The quadrupole polarizability of Hulthén's screened hydrogen atom (screening 2/3), in three dimensions

One particle moves in the 3D continuum with H = −½∇² + V and V = −(2/3)/(exp(2r/3) − 1). The positive function ψ = [exp(−2r/3) − exp(−4r/3)]/r solves Hψ = Eψ with E = −2/9, and so is the ground state. For W = r² P₂(cos θ), bound α = 2⟨Wψ|(H − E)⁻¹|Wψ⟩/⟨ψ|ψ⟩ from both sides, using only averages in ψ. Bounds are rounded outwards. Widths are taken from the printed bounds; other table entries, intermediate steps and diagnostics use unrounded values.

As an exception, percentages come from the printed numbers.

The density ψ² has ⟨r²⟩ = 115/32, ⟨r³⟩ = 2595/256, ⟨r⁴⟩ = 17913/512, ⟨r⁵⟩ = 587895/4096 and ⟨r⁶⟩ ≈ 684.874. With u = rψ′/ψ, ⟨u²r²⟩ = 2543/96, ⟨u²r³⟩ = 40205/384 and ⟨u²r⁴⟩ = 493891/1024, and by parts ⟨2urᵏ⟩ = −(k + 3)⟨rᵏ⟩. The angular factor Y = P₂(cos θ) has mean square 1/5, and −r²∇²Y = 6Y.

For a trial response Fψ, the energy above E is ½⟨|∇F|²⟩, so Hylleraas's principle reads α ≥ ⟨4FW − |∇F|²⟩. With F = f(r)Y this is (1/5)⟨4fr² − f′² − 6f²/r²⟩. The best multiple of r² gives Kirkwood's α ≥ (1/5)×(17913/256)²/(575/16) ≈ 27.24. Adding r³ gives the matrix [575/16, 7785/64; 7785/64, 268695/512] and source v = (17913/256, 587895/2048), so f = 0.4438 r² + 0.4441 r³ and α ≥ (1/5)×158.543 ≈ 31.708.

From above, take any flow J that carries the induced charge, −∇·(ψ²J) = 2ψ²W. Then ⟨4FW − |∇F|²⟩ = ⟨|J|² − |J − ∇F|²⟩, so α ≤ ⟨|J|²⟩ (Thomson's principle), with no need for a gap. For J = aY r̂ + br∇Y, any a(r) fixes 6b = 2r³ + ra′ + (2 + 2u)a, and α ≤ (1/5)⟨a² + 6b²⟩. A purely angular flow gives α ≤ (2/15)⟨r⁶⟩ = 748065/8192 ≈ 91.32. For a = cr, the bound is (1/30)[11220975/4096 − 2×(17913/64)c + Bc²], with B = 4×(2543/96) − 15×(115/32) = 4997/96. At c = 53739/9994 it is α ≤ 41.15. Two terms have B = [4997/96, 8425/48; 8425/48, 94685/128] and the source 4v, so a = 0.7151 r + 1.383 r² and α ≤ 31.729.

With n terms on each side (powers 2, 3, 4, 5, … in f, and one lower in a):
n | ms | α ≥ | α ≤ | width/α
1 | 2 | 27.2 | 41.2 | 44%
2 | 5 | 31.708 | 31.729 | 0.066%
3 | 6 | 31.7147 | 31.7163 | 0.0050%
4 | 11 | 31.715019 | 31.715073 | 0.00017%
6 | 25 | 31.7150240 | 31.7150255 | 4.7×10⁻⁶%

Before rounding, the width is exactly ⟨|J − ∇F|²⟩. The flow accounts for 68% of it at n = 1 and 67% at n = 2. Kirkwood's value, 27.2483, is 14% too low. Read backwards with the last row, Unsöld's α ≤ 2⟨W²⟩/Δ limits the gap Δ from E to this channel's spectrum to at most 0.4413, which says less than the continuum's threshold, 2/9 above E.